Building the Kantorovich potential of six electrons on 9 sites of a face-centred cubic lattice

A finite lattice model has six electrons, at most two per site. With coordinates in units of 1/√2, the sites are A (3,1,0), B (3,0,1), C (0,1,1), D (2,1,1), E (1,2,1), F (3,2,1), G (2,0,2), H (3,1,2), J (3,0,3). The Coulomb pair energy 120/r is rounded to w = 120, 85, 69, 60, 54, 49, 45 at squared distances r² = 1, 2, 3, 4, 5, 6, 7. A pair on one site has w = 180. The mean occupations are ρ = A 0.6, B 0.75, C 0.35, D 1, E 0.55, F 0.7, G 0.8, H 0.85, J 0.4. A plan is a mixture of configurations (lists of occupied sites) with these means, and V is the least mean repulsion of any plan. No quantum state with these occupations has less.

The pair energies are
    A   B   C   D   E   F   G   H   J
A 180 120  54 120  69 120  69  85  54
B     180  54 120  60  85 120 120  85
C         180  85 120  54  69  54  45
D             180 120 120 120 120  69
E                 180  85  69  69  49
F                     180  69 120  60
G                         180 120 120
H                             180 120
J                                 180

Given any potential u on the sites, call a configuration's repulsion minus its sum of u its net energy. If c is the lowest of the 1554 net energies, averaging gives V ≥ c + Σ u_i ρ_i. Start from the Hartree potential Σ_j w_ij ρ_j, rounded: u = A 608, B 670, C 444, D 747, E 540, F 629, G 656, H 699, J 520. The lowest is BDEFGH, with c = 1517 − 670 − 747 − 540 − 629 − 656 − 699 = −2424, so V ≥ −2424 + 3833.95 = 1409.95.

If every lowest configuration has at most k electrons in a set S, but ρ(S) > k, raising u on S by δ gains δ(ρ(S) − k), until a fuller configuration ties. Each step scans many sets for an S with a large gain. It lists the configurations that are lowest, then one that ties with them soonest and its present net energy. A site written twice counts double, and is raised by 2δ.
1. S = ACDFHJ has ρ = 3.9 but gets 3 from BDEFGH. BCDDFJ has 5 there, at 1351 − 670 − 444 − 747 − 747 − 629 − 520 = −2406, so δ = 18/2 = 9. Now u = (617, 670, 453, 756, 540, 638, 656, 708, 529), c = −2451, V ≥ 1418.05.
2. S = GJ has ρ = 1.2 but gets 1 from BCDDFJ, BCDFGH, BDEFGH. BDEFGJ has 2 there, at 1351 − 670 − 756 − 540 − 638 − 656 − 529 = −2438, so δ = 13. Now u = (617, 670, 453, 756, 540, 638, 669, 708, 542), c = −2464, V ≥ 1420.65.
3. S = ABDFGHJ has ρ = 5.1 but gets 5 from BCDDFJ, BCDFGH, BDEFGH, BDEFGJ. BDDFGJ has 6 there, at 1577 − 670 − 756 − 756 − 638 − 669 − 542 = −2454, so δ = 10. Now u = (627, 680, 453, 766, 540, 648, 679, 718, 552), c = −2514, V ≥ 1421.65.
4. S = AB has ρ = 1.35 but gets 1 from BCDDFJ, BCDFGH, BDDFGJ, BDEFGH, BDEFGJ. ABEFGH has 2 there, at 1380 − 627 − 680 − 540 − 648 − 679 − 718 = −2512, so δ = 2. Now u = (629, 682, 453, 766, 540, 648, 679, 718, 552), c = −2516, V ≥ 1422.35.
5. S = ACGJ has ρ = 2.15 but gets at most 2 from ABEFGH, BCDDFJ, BCDFGH, BDDFGJ, BDEFGH, BDEFGJ. ACDFGH has 3 there, at 1379 − 629 − 453 − 766 − 648 − 679 − 718 = −2514, so δ = 2. Now u = (631, 682, 455, 766, 540, 648, 681, 718, 554), c = −2520, V ≥ 1422.65.
6. S = ABCDEGHJ has ρ = 5.3 but gets 5 from ABEFGH, ACDFGH, BCDDFJ, BCDFGH, BDDFGJ, BDEFGJ. ADEGHH has 6 there, at 1535 − 631 − 766 − 540 − 681 − 718 − 718 = −2519, so δ = 1. Now u = (632, 683, 456, 767, 541, 648, 682, 719, 555), c = −2525, V ≥ 1422.95.
7. S = ABCDEG has ρ = 4.05 but gets 4 from ABEFGH, ACDFGH, ADEGHH, BCDDFJ, BCDFGH, BDDFGJ, BDEFGJ. ABDEGH has 5 there, at 1501 − 632 − 683 − 767 − 541 − 682 − 719 = −2523, so δ = 2. Now u = (634, 685, 458, 769, 543, 648, 684, 719, 555), c = −2533, V ≥ 1423.05.
8. S = ABCGHJJ has ρ = 4.15 but gets 4 from ABDEGH, ABEFGH, ACDFGH, ADEGHH, BCDDFJ, BCDFGH, BDDFGJ, BDEFGJ. ADEGHJ has 5 there, at 1373 − 634 − 769 − 543 − 684 − 719 − 555 = −2531, so δ = 2. Now u = (636, 687, 460, 769, 543, 648, 686, 721, 559), c = −2541, V ≥ 1423.35.
9. S = AABBCDFGHHJJ has ρ = 8.05 but gets at most 8 from ABDEGH, ABEFGH, ACDFGH, ADEGHH, ADEGHJ, BCDDFJ, BCDFGH, BDDFGJ, BDEFGJ. ACDGHH has 9 there, at 1455 − 636 − 460 − 769 − 686 − 721 − 721 = −2538, so δ = 3. Now u = (642, 693, 463, 772, 543, 651, 689, 727, 565), c = −2565, V ≥ 1423.5.

The lowest configurations can now be mixed into ρ, and such a plan attains the bound:
probability | configuration | repulsion | sum of u
0.3 | ABEFGH | 1380 | 3945
0.2 | BCDDFJ | 1351 | 3916
0.1 | ADEGHH | 1535 | 4100
0.1 | ADEGHJ | 1373 | 3938
0.1 | BCDFGH | 1430 | 3995
0.1 | BDDFGJ | 1577 | 4142
0.05 | ABDEGH | 1501 | 4066
0.05 | ACDGHH | 1455 | 4020
Hence V = 0.3·1380 + 0.2·1351 + 0.1·1535 + 0.1·1373 + 0.1·1430 + 0.1·1577 + 0.05·1501 + 0.05·1455 = 1423.5, which is 493.52 below the mean field, ½Σ_ij w_ij ρ_i ρ_j ≈ 1917.02. Relative to that 493.52, the gap was 2.7% initially, 0.58% after step 2, 0.17% after step 5, 0.091% after step 7 and 0.030% after step 8.

Since c doesn't depend on ρ, the same u is a tangent bound for every other density:
charge moved | tangent bound | exact | an optimal plan
0.1 from J to E | 1423.5 − 0.1·22 = 1421.3 | 1421.95 | 0.2 ABEFGH + 0.2 BCDDFJ + 0.15 ABDEGH + 0.15 ADEGHH + 0.1 ACDFGH + 0.1 BDEFGJ + 0.05 BCDFGH + 0.05 BDEFGH
0.3 from A to E | 1423.5 − 0.3·99 = 1393.8 | 1409.3 | 0.25 ADEGHH + 0.2 BCDDFJ + 0.2 BDEFGJ + 0.15 BCEFGH + 0.15 BDEFGH + 0.05 ABEEGH
0.45 from B to G | 1423.5 − 0.45·4 = 1421.7 | 1427.95 | 0.2 AEFGGH + 0.15 ADEGHJ + 0.15 BCDFGH + 0.1 ACDFGH + 0.1 ADEGHH + 0.1 BDDFGJ + 0.1 CDDFGJ + 0.05 ADEGGH + 0.05 BDEFGJ
0.6 from G to E | 1423.5 − 0.6·146 = 1335.9 | 1397.9 | 0.2 BCDEFH + 0.15 ABDEFJ + 0.15 ADEFGH + 0.15 BDDEFJ + 0.1 ABEEHH + 0.1 ACDEHH + 0.05 ABDEHJ + 0.05 ABEEGH + 0.05 BCDEFJ